Two qubits with YY coupling, and two modes with anisotropic and transverse coupling

With Pauli matrices X, Y, Z and untruncated oscillators a and b, in units of a's quantum,
H = 0.5(Z₁ + Z₂) − 0.5Y₁Y₂ + a†a + 2b†b + [(0.4X₁ − 0.2iY₁)a† + h.c.] + (0.6X₁ + 0.3X₂)(b + b†).
Bound the ground energy E from below, by sums of squares and by constraints on the ground state's moments.

Bounds are rounded outwards (lower ones down, upper ones up). Gaps and percentages come from the printed numbers, unless stated otherwise.

H is real and commutes with Z₁Z₂(−1)^(a†a + b†b). A Ritz state with up to 8 quanta gives E ≤ −1.26925937, which is S ≈ 0.151 below the uncoupled level at −1.118. Dropping the squares A†A with A = 0.4X₁ − 0.2iY₁ + a and 2A†A with A = 0.3X₁ + 0.15X₂ + b leaves −0.425 + 0.34Z₁ + 0.5Z₂ − 0.18X₁X₂ − 0.5Y₁Y₂, so E ≥ −1.3239, a gap of 0.36 S.

Any other squares A†A may be dropped too, if what remains acts on the qubits alone. Letting A combine a, a†, b, b† and qubit operators of the same symmetry gives −1.2713, closing 96% of that gap. Further terms in A, the best pair first, with the runners-up in brackets:
Z₁a and Z₁a†: −1.26984, 99% closed (in their place, the pair with Z₁Z₂a would reach about −1.27017 and that with Z₁b −1.27057).

Allowing every A that is linear in the oscillators is the same as minimizing ⟨H⟩ over moments of degree 2 with all ⟨A†A⟩ ≥ 0, and gives −1.269298. An eigenstate also has ⟨[H, O]⟩ = 0, which that optimum violates. Of the most violated cases, these four gain most, with shares from unrounded bounds:
[H, X₂a] = −0.4X₁X₂ + 0.2iY₁X₂ − X₂a + iY₂a + iY₁Z₂a has the mean −7.1e-4. Imposed alone, it closes under 1% of what is left.
[H, iY₂a] = −0.4iX₁Y₂ − 0.2Y₁Y₂ + X₂a − iY₂a − 0.6(Z₂ab + Z₂b†a) has the mean 7.1e-4. Imposed alone, it closes under 1% of what is left.
[H, Z₁X₂a] = 0.2X₁X₂ − 0.4iY₁X₂ − Z₁X₂a + iZ₁Y₂a − 0.4(X₁X₂a² − X₁X₂a†a) − 0.8i(Y₁X₂a² + Y₁X₂a†a) − 1.2i(Y₁X₂ab + Y₁X₂b†a) has the mean −7.1e-4. Imposed alone, it closes under 1% of what is left.
[H, iZ₁Y₂a] = 0.2iX₁Y₂ + 0.4Y₁Y₂ + X₁a + Z₁X₂a − iZ₁Y₂a − 0.4i(X₁Y₂a² − X₁Y₂a†a) + 0.8(Y₁Y₂a² + Y₁Y₂a†a) + 1.2(Y₁Y₂ab + Y₁Y₂b†a) − 0.6(Z₁Z₂ab + Z₁Z₂b†a) has the mean 7.1e-4. Imposed alone, it closes under 1% of what is left.
A ground state has ⟨O†[H, O]⟩ ≥ 0 as well, since O cannot lower its energy. The cases that limit the fourth moments are
O = a²: ⟨0.8X₁a†²a − 0.4iY₁a†²a + 2a†²a²⟩ ≤ 0.
O = ab: ⟨0.6X₁a†b†a + 0.3X₂a†b†a + 0.4X₁a†b†b − 0.2iY₁a†b†b + 3a†b†ab⟩ ≤ 0.
O = b²: ⟨1.2X₁b†²b + 0.6X₂b†²b + 4b†²b²⟩ ≤ 0.

In the table O runs over the products whose commutator fits the degree, and ⟨Oᵢ†[H, Oⱼ]⟩ is a positive matrix.
constraints | moments | lower bound | gap/S | time
degree 2: squares | 65 | −1.269298 | 2.6e-4 | 20 ms
and [H, O] | 65 | −1.269282 | 1.5e-4 | 30 ms
and O†[H, O] | 65 | −1.269281 | 1.4e-4 | 70 ms
degree 4: squares alone | 291 | −1.269298 | 2.6e-4 | 0.2 s
and O†[H, O] for O = a², ab, b² | 291 | −1.26925953 | 1.1e-6 | 0.2 s
and [H, O] | 291 | −1.26925944 | 4.6e-7 | 0.3 s
and O†[H, O] | 291 | −1.26925938* | 6.6e-8 | 1 s
*Proved, but the solver was too inaccurate to tell whether these constraints give more.
Squares of degree 4 alone gain nothing, as their quartic terms cannot cancel. The solver's residuals are bounded with the ground state's ‖aᵏψ‖ ≤ 0.6ᵏ and ‖bᵏψ‖ ≤ 0.45ᵏ, which follow from taking those powers for O. Maximizing ⟨H⟩ under the last row's constraints gives E ≤ −1.2692593 with no trial state.

With ⟨H⟩ held below the Ritz bound, the sixth row encloses these moments of the equal mixture of ground states:
moment | first row's optimum (uncertified) | proved
⟨Z₁⟩ | −0.837 | [−0.8376, −0.8375]
⟨Z₂⟩ | −0.928 | [−0.9278, −0.9277]
⟨Y₁Y₂⟩ | 0.334 | [0.3338, 0.3339]
⟨X₁a⟩ | −0.138 | [−0.1377, −0.1376]
⟨iY₁a⟩ | 0.093 | [0.0927, 0.0928]
⟨X₁b⟩ | −0.207 | [−0.2071, −0.2070]
⟨X₂b⟩ | −0.085 | [−0.0853, −0.0852]
⟨a²⟩ | 0.074 | [0.0736, 0.0737]
⟨a†a⟩ | 0.024 | [0.0237, 0.0238]